Do the charges −1, −1 and 3/2 bind at masses 1, 0.9 and 4?

In the 3D continuum (ħ = 1), three particles with masses 1, 0.9 and 4 and charges −1, −1 and 3/2 have
H = p₁²/2 + 5p₂²/9 + p₃²/8 + 1/r₁₂ − 3/(2r₁₃) − 3/(2r₂₃).
E is the bottom of the spectrum at zero total momentum.

Final and intermediate bounds are rounded outwards (lower ones down, upper ones up), with their coefficients rounded in the safe direction and the masses around a fixed centre up. Percentages come from the printed numbers.

1. The threshold. The atom 13 has reduced mass 0.8 and energy −0.9 and the atom 23 has reduced mass 36/49 and energy −81/98, so binding means E < −0.9. Far away, particle 2 feels −1/(2r), which guarantees some binding but not how much.

2. One exponential. Any state's mean energy bounds E from above. Put r₁₂ = x + y, r₁₃ = x + z, r₂₃ = y + z, with volume r₁₂r₁₃r₂₃ dx dy dz. For the weight exp(−αx − βy − γz), let Π = αβγ. In units of 1/Π³, the overlap (the integral of 1) is 2(α + β + γ)(αβ + αγ + βγ) − 4Π, and the integral of 1/r₁₂ is 2α²β² + (α + β + γ)Π. By parts, ψ = e^(−F) has ⟨p²⟩ = ⟨∇²F⟩/2. Between two exponentials with exponents a, b and a′, b′ at a particle, its p² gives (a + b)(a′ + b′) − (ab′ + a′b)(1 − cos θ), with θ the angle there, and the integral of 1 − cos θ₁ is 4α²(β + γ). Take ψ = exp(r₁₂/2 − 4r₁₃ − 7r₂₃/2).
ψ² has (α, β, γ) = (7, 6, 15), Π = 630 and overlap 2·28·237 − 4·630 = 10752. 1/r₁₂ gives 2·42² + 17640 = 21168, 1/r₁₃ gives 2·105² + 17640 = 39690 and 1/r₂₃ gives 2·90² + 17640 = 33840.
Then p₁² gives −(1/2)·21168 + 4·39690 = 148176, p₂² gives −(1/2)·21168 + (7/2)·33840 = 107856 and p₃² gives 4·39690 + (7/2)·33840 = 277200. The kinetic energy is (1/2)·148176 + (5/9)·107856 + (1/8)·277200 = 168658 and the net attraction is −21168 + (3/2)·39690 + (3/2)·33840 = 89127.
Multiplying the exponents by λ gives ⟨H⟩ ≤ 15.6862λ² − 8.28934λ. At λ ≈ 0.2642, E ≤ −8.28934²/(4·15.6862) ≤ −1.0951. That is 21.7% below −0.9.

3. Two exponentials. Take ψ = φ + 0.8χ, with φ = exp(r₁₂ − 5r₁₃ − 7r₂₃) and χ = exp(−8r₁₃ − 3r₂₃).
φ² has (α, β, γ) = (8, 12, 24), Π = 2304 and overlap 2·44·576 − 4·2304 = 41472. 1/r₁₂ gives 2·96² + 101376 = 119808, 1/r₁₃ gives 2·192² + 101376 = 175104 and 1/r₂₃ gives 2·288² + 101376 = 267264.
Then p₁² gives −119808 + 5·175104 = 755712, p₂² gives −119808 + 7·267264 = 1751040 and p₃² gives 5·175104 + 7·267264 = 2746368. The kinetic energy is (1/2)·755712 + (5/9)·1751040 + (1/8)·2746368 = 1693952 and the net attraction is −119808 + (3/2)·175104 + (3/2)·267264 = 543744.
φχ has (α, β, γ) = (12, 9, 23), Π = 2484 and overlap 2·44·591 − 4·2484 = 42072. 1/r₁₂ gives 2·108² + 109296 = 132624, 1/r₁₃ gives 2·276² + 109296 = 261648 and 1/r₂₃ gives 2·207² + 109296 = 194994. The three 1 − cos θ give 18432, 11340 and 44436.
Then p₁² gives 32·42072 + 8·18432 = 1493760, p₂² gives 18·42072 + 3·11340 = 791316 and p₃² gives 132·42072 − 71·44436 = 2398548. The kinetic energy is (1/2)·1493760 + (5/9)·791316 + (1/8)·2398548 = 2972637/2 and the net attraction is −132624 + (3/2)·261648 + (3/2)·194994 = 552339.
χ² has (α, β, γ) = (16, 6, 22), Π = 2112 and overlap 2·44·580 − 4·2112 = 42592. 1/r₁₂ gives 2·96² + 92928 = 111360, 1/r₁₃ gives 2·352² + 92928 = 340736 and 1/r₂₃ gives 2·132² + 92928 = 127776.
Then p₁² gives 8·340736 = 2725888, p₂² gives 3·127776 = 383328 and p₃² gives 8·340736 + 3·127776 = 3109216. The kinetic energy is (1/2)·2725888 + (5/9)·383328 + (1/8)·3109216 = 1964556 and the net attraction is −111360 + (3/2)·340736 + (3/2)·127776 = 591408.
Relative to φ², the other two have the weights 1.6·(64/69)³ ≈ 1.276770 and 0.64·(12/11)³ ≈ 0.8308941. The sums are about 130577.7 for the norm, 5223977 for the kinetic energy and 1740351 for the attraction.
Multiplying the exponents by λ gives ⟨H⟩ ≤ 40.0067λ² − 13.3280λ. At λ ≈ 0.1666, E ≤ −13.3280²/(4·40.0067) ≤ −1.1100.

4. Bazley's lower bound. Since p₃² = (p₁ + p₂)² = p₁²/10 − p₂²/9 + (10/9)(0.9p₁ + p₂)², the kinetic energy is at least that of masses 0.976 and 0.924 around a fixed centre. Without 1/r₁₂ the ground state is exp(−1.464r₁₃ − 1.386r₂₃), at −1.098 − 1.0395 = −2.1375, and the next level is 0.779625 higher. The bare ground state has ⟨r₁₂⟩ = 3/2.928 + 3/2.772 − (3·1.464² + 7·1.464·1.386 + 3·1.386²)/(2·2.85³) ≤ 1.537, so by Cauchy–Schwarz 1/r₁₂ is at least 1/1.537 times its projector. That lifts this one state and leaves the next level where it is.
E ≥ −2.1375 + min(1/1.537, 0.779625) ≥ −1.4869.

Result: −1.4869 ≤ E ≤ −1.1100. The system is bound by at least 1.1100 − 0.9 = 0.21, or about 23.3% of the atom's binding energy. A large basis gives −1.1185 (uncertified), so the proof finds about 96% of the binding.
Step 3's state has ⟨1/r₁₂⟩ ≤ 0.487, ⟨1/r₁₃⟩ ≈ 1.01 and ⟨1/r₂₃⟩ ≈ 0.794. So it stays below −0.9 while the coefficient of 1/r₁₂ is under 1 + 0.21/0.487 ≥ 1.43.

Second case. Three particles with masses 1, 0.9 and 4 and charges −1, −1.05 and 3/2 have
H = p₁²/2 + 5p₂²/9 + p₃²/8 + 1.05/r₁₂ − 3/(2r₁₃) − 1.575/r₂₃.

1. The threshold. The atom 13 has reduced mass 0.8 and energy −0.9 and the atom 23 has reduced mass 36/49 and energy −0.91125, so binding means E < −0.91125. Far away, particle 1 feels −0.45/r, which guarantees some binding but not how much.

2. One exponential. Take ψ = exp(r₁₂/2 − 7r₁₃/2 − 7r₂₃/2).
ψ² has (α, β, γ) = (6, 6, 14), Π = 504 and overlap 2·26·204 − 4·504 = 8592. 1/r₁₂ gives 2·36² + 13104 = 15696, 1/r₁₃ gives 2·84² + 13104 = 27216 and 1/r₂₃ gives 2·84² + 13104 = 27216.
Then p₁² gives −(1/2)·15696 + (7/2)·27216 = 87408, p₂² gives −(1/2)·15696 + (7/2)·27216 = 87408 and p₃² gives (7/2)·27216 + (7/2)·27216 = 190512. The kinetic energy is (1/2)·87408 + (5/9)·87408 + (1/8)·190512 = 116078 and the net attraction is −1.05·15696 + (3/2)·27216 + 1.575·27216 = 67208.4.
Multiplying the exponents by λ gives ⟨H⟩ ≤ 13.5101λ² − 7.82220λ. At λ ≈ 0.2895, E ≤ −7.82220²/(4·13.5101) ≤ −1.1322. That is 24.2% below −0.91125.

3. Two exponentials. Take ψ = φ + 0.9χ, with φ = exp(−9r₁₃ − 4r₂₃) and χ = exp(r₁₂ − 5r₁₃ − 9r₂₃).
φ² has (α, β, γ) = (18, 8, 26), Π = 3744 and overlap 2·52·820 − 4·3744 = 70304. 1/r₁₂ gives 2·144² + 194688 = 236160, 1/r₁₃ gives 2·468² + 194688 = 632736 and 1/r₂₃ gives 2·208² + 194688 = 281216.
Then p₁² gives 9·632736 = 5694624, p₂² gives 4·281216 = 1124864 and p₃² gives 9·632736 + 4·281216 = 6819488. The kinetic energy is (1/2)·5694624 + (5/9)·1124864 + (1/8)·6819488 = 38922052/9 and the net attraction is −1.05·236160 + (3/2)·632736 + 1.575·281216 = 1144051.2.
φχ has (α, β, γ) = (13, 12, 27), Π = 4212 and overlap 2·52·831 − 4·4212 = 69576. 1/r₁₂ gives 2·156² + 219024 = 267696, 1/r₁₃ gives 2·351² + 219024 = 465426 and 1/r₂₃ gives 2·324² + 219024 = 428976. The three 1 − cos θ give 26364, 23040 and 72900.
Then p₁² gives 36·69576 + 9·26364 = 2742012, p₂² gives 32·69576 + 4·23040 = 2318592 and p₃² gives 182·69576 − 101·72900 = 5299932. The kinetic energy is (1/2)·2742012 + (5/9)·2318592 + (1/8)·5299932 = 19929625/6 and the net attraction is −1.05·267696 + (3/2)·465426 + 1.575·428976 = 1092695.4.
χ² has (α, β, γ) = (8, 16, 28), Π = 3584 and overlap 2·52·800 − 4·3584 = 68864. 1/r₁₂ gives 2·128² + 186368 = 219136, 1/r₁₃ gives 2·224² + 186368 = 286720 and 1/r₂₃ gives 2·448² + 186368 = 587776.
Then p₁² gives −219136 + 5·286720 = 1214464, p₂² gives −219136 + 9·587776 = 5070848 and p₃² gives 5·286720 + 9·587776 = 6723584. The kinetic energy is (1/2)·1214464 + (5/9)·5070848 + (1/8)·6723584 = 38383360/9 and the net attraction is −1.05·219136 + (3/2)·286720 + 1.575·587776 = 1125734.4.
Relative to φ², the other two have the weights 1.8·(8/9)³ = 512/405 and 0.81·(117/112)³ ≈ 0.9233972. The sums are about 221850.6 for the norm, 12461960 for the kinetic energy and 3564934 for the attraction.
Multiplying the exponents by λ gives ⟨H⟩ ≤ 56.1728λ² − 16.0690λ. At λ ≈ 0.1430, E ≤ −16.0690²/(4·56.1728) ≤ −1.1491.

4. Bazley's lower bound. Dropping p₃²/8 leaves the masses 1 and 0.9 around a fixed centre. Without 1.05/r₁₂ the ground state is exp(−3r₁₃/2 − 1.4175r₂₃), at −9/8 − 1.11628125 = −2.24128125, and the next level is 0.8372109375 higher. The bare ground state has ⟨r₁₂⟩ = 3/3 + 3/2.835 − (3·(3/2)² + 7·(3/2)·1.4175 + 3·1.4175²)/(2·2.9175³) ≤ 1.502, so by Cauchy–Schwarz 1.05/r₁₂ is at least 1.05/1.502 times its projector.
E ≥ −2.24128125 + min(1.05/1.502, 0.8372109375) ≥ −1.5423.

Result: −1.5423 ≤ E ≤ −1.1491. The system is bound by at least 1.1491 − 0.91125 ≥ 0.2378, or about 26.1% of the atom's binding energy. A large basis gives −1.1584 (uncertified), so the proof finds about 96% of the binding.
Step 3's state has ⟨1/r₁₂⟩ ≤ 0.501, ⟨1/r₁₃⟩ ≈ 0.958 and ⟨1/r₂₃⟩ ≈ 0.881. So it stays below −0.91125 while the coefficient of 1/r₁₂ is under 1.05 + 0.2378/0.501 ≥ 1.52.